Ground state of a quantum graph with three independent loops and five Dirichlet ends

The wires are AB, BC, BD, CE, EF, EG, EH, FG, GJ, HI, HK, HL, IL, JK, JM, CO, FO, IO, KO, LO of length 1. On each, the Hamiltonian is −d²/dx². At an end marked O, ψ = 0. At the vertices A to M, ψ is continuous and its outgoing slopes add up to zero. Bound the lowest level λ₁.

Bounds are rounded outwards (lower ones down, upper ones up), and the tabulated energies are rounded up. Gaps come from the printed bounds.

The total length is 20, and cutting AB, BC, BD or JM would isolate a part from O, so rearrangement onto an interval with one free end gives λ₁ ≥ π²/1600 ≥ 0.00616.

The torsion function w solves −w″ = 1. Its vertex values, named after the vertices, obey Σ(own − neighbour's)/ℓ = Σℓ/2, summed over a vertex's wires, of lengths ℓ:

2A − 2B = 1
−2A + 6B − 2C − 2D = 3
−2B + 6C − 2E = 3
−2B + 2D = 1
−C + 4E − F − G − H = 2
−2E + 6F − 2G = 3
−2E − 2F + 6G − 2J = 3
−E + 4H − I − K − L = 2
−2H + 6I − 2L = 3
−2G + 6J − 2K − 2M = 3
−2H − 2J + 6K = 3
−2H − 2I + 6L = 3
−2J + 2M = 1

So (A, B, C, D, E, F, G, H, I, J, K, L, M) = (432, 403, 258, 432, 284, 225, 304, 233, 160, 316, 212, 160, 345)/58.

wire | ℓ | w, with x from the first end | maximum | ∫w | ∫w²
AB | 1 | 216/29 − x²/2 | 216/29 at A | 7.2816 | 53.04
BC | 1 | 403/58 − 2x − x²/2 | 6.948 at B | 5.7816 | 33.95
BD | 1 | 403/58 + x − x²/2 | 216/29 at D | 7.2816 | 53.04
CE | 1 | 129/29 + 55x/58 − x²/2 | 4.898 at x = 55/58 | 4.7557 | 22.64
EF | 1 | 142/29 − 15x/29 − x²/2 | 142/29 at E | 4.4713 | 20.08
EG | 1 | 142/29 + 49x/58 − x²/2 | 5.253 at x = 49/58 | 5.1523 | 26.56
EH | 1 | 142/29 − 11x/29 − x²/2 | 142/29 at E | 4.5402 | 20.68
FG | 1 | 225/58 + 54x/29 − x²/2 | 152/29 at G | 4.6437 | 21.72
GJ | 1 | 152/29 + 41x/58 − x²/2 | 5.491 at x = 41/58 | 5.4282 | 29.47
HI | 1 | 233/58 − 22x/29 − x²/2 | 4.017 at H | 3.4713 | 12.18
HK | 1 | 233/58 + 4x/29 − x²/2 | 4.027 at x = 4/29 | 3.9195 | 15.38
HL | 1 | 233/58 − 22x/29 − x²/2 | 4.017 at H | 3.4713 | 12.18
IL | 1 | 80/29 + x/2 − x²/2 | 2.884 at x = 1/2 | 2.8420 | 8.08
JK | 1 | 158/29 − 75x/58 − x²/2 | 158/29 at J | 4.6351 | 21.75
JM | 1 | 158/29 + x − x²/2 | 5.948 at M | 5.7816 | 33.45
CO | 1 | 129/29 − 229x/58 − x²/2 | 129/29 at C | 2.3075 | 6.97
FO | 1 | 225/58 − 98x/29 − x²/2 | 3.879 at F | 2.0230 | 5.35
IO | 1 | 80/29 − 131x/58 − x²/2 | 80/29 at I | 1.4626 | 2.77
KO | 1 | 106/29 − 183x/58 − x²/2 | 106/29 at K | 1.9109 | 4.77
LO | 1 | 80/29 − 131x/58 − x²/2 | 80/29 at L | 1.4626 | 2.77

For a positive function, the least value of −w″/w is a lower bound (Barta), so λ₁ ≥ 1/max w ≥ 0.1342. As a trial state, w gives λ₁ ≤ ∫w/∫w² ≈ 82.62/406.8, at most 0.2031.

Grounding one more vertex (ψ = 0 there) gives a lowest level of at most λ₂. The new torsion function peaks at 189/34 for A, 5.363 for B, 4.986 for C, 189/34 for D, 5 for E, 6.377 for F, 6.120 for G, 6.465 for H, 7.114 for I, 113/17 for J, 6.866 for K, 7.114 for L and 7.025 for M. With C grounded it has A = 3, B = 5/2, D = 3, E = 110/37, F = 207/74, G = 145/37, H = 235/74, I = 173/74, J = 166/37, K = 113/37, L = 173/74, M = 369/74 and peaks at M, so Barta gives λ₂ ≥ 0.200.

The energy of w is 82.62/406.8 ≈ 0.2031, and its variance is 20/406.8 − 0.2031² ≈ 0.007915. Temple's inequality needs λ₂ above that energy, so 0.2 is of no use with w. Each further step solves −v″ = w and replaces w by v. The table gives its energy and variance, and Temple's bound both with λ₂ ≥ 0.2 and with λ₂ ≥ 0.312, which an exact count of levels proves.

step | upper | variance | lower, with 0.2 | with 0.312 | smaller gap/upper | time so far
1 | 0.2031 | 0.007915 | no bound | 0.1304 | 36% | <1 ms
2 | 0.192173 | 0.000668 | 0.1068 | 0.1865 | 3.0% | 3 ms
3 | 0.18914 | 0.000212 | 0.1696 | 0.1874 | 0.92% | 6 ms
4 | 0.188059 | 7.56×10⁻⁵ | 0.18172 | 0.18744 | 0.33% | 10 ms

With the bound on λ₂ at 1.66 times the last energy, this converges slowly. On a wire of length ℓ, a solution of energy k² is fixed by its end values, which allows an exact count. The number of levels below k² is Σ⌊kℓ/π⌋ plus the number of negative Gaussian pivots of the vertex matrix with diagonal Σ cot kℓ and off-diagonals −1/sin kℓ.

Here every kℓ is below π, so only the pivots count.

k | pivots, A to M | count
0.4329 | 2.16, 3.87, 5.02, 0.264, 5.68, 5.49, 3.40, 6.70, 5.64, 4.60, 3.75, 2.91, 0.0026 | 0
0.433 | 2.16, 3.86, 5.02, 0.263, 5.67, 5.49, 3.40, 6.70, 5.64, 4.60, 3.75, 2.91, −0.0019 | 1

The count alone gives 0.187402 ≤ λ₁ ≤ 0.187489. The iteration's best lower bound is sharper, so in all 0.18744 ≤ λ₁ ≤ 0.187489.